Three-index conditions on a few orbitals: CH₃PH with P–H4 at 1.7 Å, (7e, 7o)

The model geometry is Cs, with these bond lengths in Å: C–P 1.86; C–H1, C–H3 1.10; C–H2 1.10; P–H4 1.43. Angles: H2–C–P 110°, H1–C–P 111°, H4–P–C 95°. Dihedrals: H1–C–P–H4 60°, H2–C–P–H4 180°. From there P–H4 is set to 1.7 Å, the pieces moving rigidly. H is the Coulomb Hamiltonian of 7 electrons in the 7 natural orbitals of a ²A″ CASSCF/cc-pVDZ solution, with 9 inner orbitals (7 a′, 2 a″) kept full. This finite model is defined by its integrals in double precision, and its lower bounds say nothing about the continuum.

Orbitals (Cs labels; main atomic weights):
1 (a′): σ(C–H2); C 2p 42%, H2 1s 41%
2 (a′): σ(C–P); C 2p 46%, P 3p 43%
3 (a′): σ(P–H4); H4 1s 50%, P 3p 46%
4 (a″): P 3p
5 (a′): σ*(P–H4); H4 1s 48%, P 3p 45%
6 (a′): σ*(C–P); P 3p 44%, C 2p 27%
7 (a′): σ*(C–H2); H2 1s 52%, C 2p 34%

The determinant Φ with occupations |2221000⟩ and unpaired spins up lies at −380.8846 hartree. E is H's lowest doublet eigenvalue, in millihartree (mEh) from there, and −E will be called the correlation energy. On which orbitals must T1 and T2′ be imposed to mend the DQG lower bound?

Energy bounds are rounded outwards (lower ones down, upper ones up). The gaps and percentages that follow come from the printed numbers.

⟨H⟩ is linear in the one- and two-electron density matrices (the moments), so its minimum under conditions that every state obeys is a lower bound, here certified in interval arithmetic. The minimizing moments are called the optimum. With annihilators a, occupations n = a†a and their total N, ⟨B†B⟩ ≥ 0 for any linear combination B of monomials aa (D), a†a† (Q) or a†a (G). For aaa (T1) or a†aa (T2), the three-electron terms cancel in ⟨B†B + BB†⟩ ≥ 0. T2′ is ⟨B†B + CC†⟩ ≥ 0, where C is of type a†aa and B adds single annihilators to it. With S_z = S = 1/2, the sum rules are ⟨X(N↑ − 4)⟩ = ⟨X(N↓ − 3)⟩ = ⟨XS₊⟩ = 0 for X = 1 or a†a.

Full CI (364 ²A″ functions) gives a state Ψ with the leading weights |2221000⟩ 0.951, |2201200⟩ 0.023, |2021020⟩ 0.0074, |0221002⟩ 0.0060, |2211100⟩ 0.0028, |1121011⟩ 0.0015 and occupations 1.981, 1.976, 1.948, 1.000, 0.052, 0.024, 0.019. Ψ proves E ≤ −59.0638 and is numerically exact, so a lower bound's gap to that is its own slack. DQG gives E ≥ −61.97 in 1.5 s, a gap of 2.9062 mEh, or 4.9% of the correlation energy.

Restricted to k orbitals, T1 and T2′ are matrices with one row for each operator, or C(2k,3) + 2k C(2k,2) + 2k rows. The DQG optimum, with (uncertified) occupations 1.979, 1.974, 1.946, 1.000, 0.054, 0.026, 0.021, violates them by over 10⁻⁵ on 7 of the 21 pairs, 33 of the 35 triples and 35 of the 35 quadruples of orbitals. An eigenvalue is the least value of a condition's mean square over B with coefficients of norm 1. Each line below adds the conditions on one of the most violated sets to DQG, or on all sets of a size at once, as separate matrices.
orbitals | rows | lowest eigenvalue | E ≥ | DQG gap closed
{3,4} | 32 | −0.00019 | −61.97 | 0%
{4,7} | 32 | −0.00008 | −61.97 | 0%
{1,3,5} | 116 | −0.0030 | −61.95 | 0.7%
{3,5,7} | 116 | −0.0022 | −61.95 | 0.7%
{5,6,7} | 116 | −0.0012 | −61.96 | 0.3%
{1,3,5,7} | 288 | −0.0041 | −61.90 | 2.4%
{1,2,3,5} | 288 | −0.0040 | −61.74 | 7.9%
{1,3,4,5} | 288 | −0.0039 | −61.94 | 1.0%
{1,3,5,6} | 288 | −0.0038 | −61.77 | 6.9%
all pairs | 672 | – | −61.97 | 0%
all triples | 4060 | – | −61.59 | 13%

Now grow the best of those quadruples, 1 [σ(C–H2)], 2 [σ(C–P)], 3 [σ(P–H4)] and 5 [σ*(P–H4)], by adding each time the orbital that exposes the lowest eigenvalue. The DQG optimum violates T1 on the set. Take B₁ = a₃↓a₃↑a₁↓ and B₂ = a₅↑a₃↓a₁↓ (braces are anticommutators).
rounded mean of | Ψ | DQG
{B₁†, B₁} = n₁↓n₃↑n₃↓ + (1−n₁↓)(1−n₃↑)(1−n₃↓) = 1 − n₁↓ − n₃↑ − n₃↓ + n₁↓n₃↑ + n₁↓n₃↓ + n₃↑n₃↓ | 0.9626 | 0.9680
{B₂†, B₂} = n₁↓n₃↓n₅↑ + (1−n₁↓)(1−n₃↓)(1−n₅↑) | 0.0010 | 0.0000
{B₁†, B₂} = −[n₁↓n₃↓ − (1−n₁↓)(1−n₃↓)]a†₃↑a₅↑ = (1 − n₁↓ − n₃↓)a†₃↑a₅↑ | 0.0214 | 0.0223
In the last column B₂ has a mean square of about zero, which by Cauchy–Schwarz leaves no room for such a cross term. For B = B₁ − 27B₂, ⟨B†B + BB†⟩ = 0.9680 + 729×0.0000 − 54×0.0223 = −0.2362, against 0.5360 in Ψ.
The DQG optimum violates T2′ on the set. Take B₁ = a†₅↑a₃↓a₃↑, B₂ = n₁↑a₅↓, B₃ = n₃↑a₅↓ and B₄ = a₅↓, with {B₁†, B₂} = 0.
rounded mean of | Ψ | DQG
{B₁†, B₁} = n₃↑n₃↓(1−n₅↑) + (1−n₃↑)(1−n₃↓)n₅↑ = n₅↑ + n₃↑n₃↓ − n₃↑n₅↑ − n₃↓n₅↑ | 0.9950 | 0.9954
{B₂†, B₂} = n₁↑n₅↓ + n₁↑(1−n₅↓) | 0.9903 | 0.9896
{B₃†, B₃} = n₃↑n₅↓ + n₃↑(1−n₅↓) | 0.9747 | 0.9743
B₄†B₄ = n₅↓ | 0.0251 | 0.0256
{B₁†, B₃} = −a†₃↑a₅↓a₃↑a†₃↑a†₃↓a₅↑ = a†₃↑a†₃↓a₅↓a₅↑ | −0.1519 | −0.1535
B₁†B₄ = a†₃↑a†₃↓a₅↑a₅↓ = −a†₃↑a†₃↓a₅↓a₅↑ | 0.1519 | 0.1535
{B₂†, B₃} = n₁↑n₃↑n₅↓ + n₁↑n₃↑(1−n₅↓) = n₁↑n₃↑ | 0.9653 | 0.9684
B₂†B₄ = n₁↑n₅↓ | 0.0248 | 0.0210
B₃†B₄ = n₃↑n₅↓ | 0.0010 | 0.0008
For B = 4B₁ − 10B₂ + 11B₃ − 15B₄ and C = 4B₁ − 10B₂ + 11B₃, the last column gives ⟨B†B + CC†⟩ = 16×0.9954 + 100×0.9896 + 121×0.9743 + 225×0.0256 − 88×0.1535 − 120×0.1535 − 220×0.9684 + 300×0.0210 − 330×0.0008 = −0.4033, against 1.6850 in Ψ. With 288 rows on {1,2,3,5} (1.2 s), E ≥ −61.74: 7.9% of the DQG gap is closed.

Adding orbital 4, 6 or 7 would expose an eigenvalue of −0.0014, −0.0046 or −0.0024, so 6 [σ*(C–P)] is next. The previous optimum violates T1 on the enlarged set. Take B₁ = a₆↓a₆↑a₃↓, B₂ = a₆↓a₅↑a₁↓ and B₃ = a₆↓a₅↑a₂↓.
rounded mean of | Ψ | optimum
{B₁†, B₁} = n₃↓n₆↑n₆↓ + (1−n₃↓)(1−n₆↑)(1−n₆↓) = 1 − n₃↓ − n₆↑ − n₆↓ + n₃↓n₆↑ + n₃↓n₆↓ + n₆↑n₆↓ | 0.0350 | 0.0333
{B₂†, B₂} = n₁↓n₅↑n₆↓ + (1−n₁↓)(1−n₅↑)(1−n₆↓) | 0.0083 | 0.0075
{B₃†, B₃} = n₂↓n₅↑n₆↓ + (1−n₂↓)(1−n₅↑)(1−n₆↓) | 0.0022 | 0.0014
{B₁†, B₂} = [n₆↓ + (1−n₆↓)]a†₃↓a†₆↑a₅↑a₁↓ = a†₃↓a†₆↑a₅↑a₁↓ | 0.0006 | 0.0011
{B₁†, B₃} = [n₆↓ + (1−n₆↓)]a†₃↓a†₆↑a₅↑a₂↓ = a†₃↓a†₆↑a₅↑a₂↓ | −0.0035 | −0.0065
{B₂†, B₃} = [n₅↑n₆↓ − (1−n₅↑)(1−n₆↓)]a†₁↓a₂↓ = −(1 − n₅↑ − n₆↓)a†₁↓a₂↓ | 0.0026 | 0.0028
For B = B₁ − B₂ + 4B₃, the last column gives ⟨B†B + BB†⟩ = 0.0333 + 0.0075 + 16×0.0014 − 2×0.0011 − 8×0.0065 − 8×0.0028 = −0.0134, against 0.0285 in Ψ.
The previous optimum violates T2′ on the enlarged set. Take B₁ = a†₃↓a₅↑a₂↑, B₂ = a†₂↓a₆↑a₁↑ and B₃ = a†₂↓a₆↑a₂↑, with {B₁†, B₂} = 0.
rounded mean of | Ψ | optimum
{B₁†, B₁} = n₂↑(1−n₃↓)n₅↑ + (1−n₂↑)n₃↓(1−n₅↑) = n₃↓ − n₂↑n₃↓ + n₂↑n₅↑ − n₃↓n₅↑ | 0.0358 | 0.0333
{B₂†, B₂} = n₁↑(1−n₂↓)n₆↑ + (1−n₁↑)n₂↓(1−n₆↑) | 0.0161 | 0.0150
{B₃†, B₃} = n₂↑(1−n₂↓)n₆↑ + (1−n₂↑)n₂↓(1−n₆↑) | 0.0023 | 0.0012
{B₁†, B₃} = −[n₂↑ + (1−n₂↑)]a†₂↓a†₅↑a₆↑a₃↓ = −a†₂↓a†₅↑a₆↑a₃↓ | 0.0035 | 0.0065
{B₂†, B₃} = [(1−n₂↓)n₆↑ − n₂↓(1−n₆↑)]a†₁↑a₂↑ = −(n₂↓ − n₆↑)a†₁↑a₂↑ | 0.0037 | 0.0033
For B = B₁ + B₂ − 4B₃, the last column gives ⟨B†B + BB†⟩ = 0.0333 + 0.0150 + 16×0.0012 − 8×0.0065 − 8×0.0033 = −0.0109, against 0.0311 in Ψ. With 580 rows on {1,2,3,5,6} (2.5 s), E ≥ −60.829: 39% of the DQG gap is closed.

Adding orbital 4 or 7 would expose an eigenvalue of −0.0015 or −0.0037, so 7 [σ*(C–H2)] is next. The previous optimum violates T1 on the enlarged set. Take B₁ = a₆↑a₁↓a₁↑, B₂ = a₆↑a₂↓a₁↑ and B₃ = a₇↑a₁↓a₁↑.
rounded mean of | Ψ | optimum
{B₁†, B₁} = n₁↑n₁↓n₆↑ + (1−n₁↑)(1−n₁↓)(1−n₆↑) = 1 − n₁↑ − n₁↓ − n₆↑ + n₁↑n₁↓ + n₁↑n₆↑ + n₁↓n₆↑ | 0.0165 | 0.0152
{B₂†, B₂} = n₁↑n₂↓n₆↑ + (1−n₁↑)(1−n₂↓)(1−n₆↑) | 0.0025 | 0.0026
{B₃†, B₃} = n₁↑n₁↓n₇↑ + (1−n₁↑)(1−n₁↓)(1−n₇↑) | 0.0015 | 0.0015
{B₁†, B₂} = [n₁↑n₆↑ − (1−n₁↑)(1−n₆↑)]a†₁↓a₂↓ = −(1 − n₁↑ − n₆↑)a†₁↓a₂↓ | 0.0029 | 0.0031
{B₁†, B₃} = [n₁↑n₁↓ − (1−n₁↑)(1−n₁↓)]a†₆↑a₇↑ = −(1 − n₁↑ − n₁↓)a†₆↑a₇↑ | 0.0043 | 0.0049
{B₂†, B₃} = [n₁↑ + (1−n₁↑)]a†₂↓a†₆↑a₇↑a₁↓ = a†₂↓a†₆↑a₇↑a₁↓ | 0.0004 | −0.0003
For B = B₁ − B₂ − 2B₃, the last column gives ⟨B†B + BB†⟩ = 0.0152 + 0.0026 + 4×0.0015 − 2×0.0031 − 4×0.0049 − 4×0.0003 = −0.0032, against 0.0036 in Ψ.
The previous optimum violates T2′ on the enlarged set. Take B₁ = a†₂↑a₆↓a₁↓, B₂ = a†₁↑a₆↓a₁↓ and B₃ = a†₂↑a₇↓a₁↓.
rounded mean of | Ψ | optimum
{B₁†, B₁} = n₁↓(1−n₂↑)n₆↓ + (1−n₁↓)n₂↑(1−n₆↓) = n₂↑ − n₁↓n₂↑ + n₁↓n₆↓ − n₂↑n₆↓ | 0.0155 | 0.0142
{B₂†, B₂} = (1−n₁↑)n₁↓n₆↓ + n₁↑(1−n₁↓)(1−n₆↓) | 0.0021 | 0.0018
{B₃†, B₃} = n₁↓(1−n₂↑)n₇↓ + (1−n₁↓)n₂↑(1−n₇↓) | 0.0015 | 0.0013
{B₁†, B₂} = −[n₁↓n₆↓ − (1−n₁↓)(1−n₆↓)]a†₁↑a₂↑ = (1 − n₁↓ − n₆↓)a†₁↑a₂↑ | −0.0029 | −0.0030
{B₁†, B₃} = [n₁↓(1−n₂↑) − (1−n₁↓)n₂↑]a†₆↓a₇↓ = (n₁↓ − n₂↑)a†₆↓a₇↓ | 0.0041 | 0.0045
{B₂†, B₃} = −[n₁↓ + (1−n₁↓)]a†₂↑a†₆↓a₇↓a₁↑ = −a†₂↑a†₆↓a₇↓a₁↑ | −0.0003 | 0.0003
For B = B₁ + B₂ − 2B₃, the last column gives ⟨B†B + BB†⟩ = 0.0142 + 0.0018 + 4×0.0013 − 2×0.0030 − 4×0.0045 − 4×0.0003 = −0.0040, against 0.0026 in Ψ. With 1,024 rows on {1,2,3,5,6,7} (11 s), E ≥ −59.1919: 96% of the DQG gap is closed.

Orbital 4 [P 3p] comes last. With 1,652 rows on {1,2,3,4,5,6,7} (17 s), E ≥ −59.1140: 98% of the DQG gap is closed, and 0.0502 mEh (0.085% of the correlation energy) is left.

So 6 of the 7 orbitals, with 62% of the rows, bring 97% of what all 7 gain.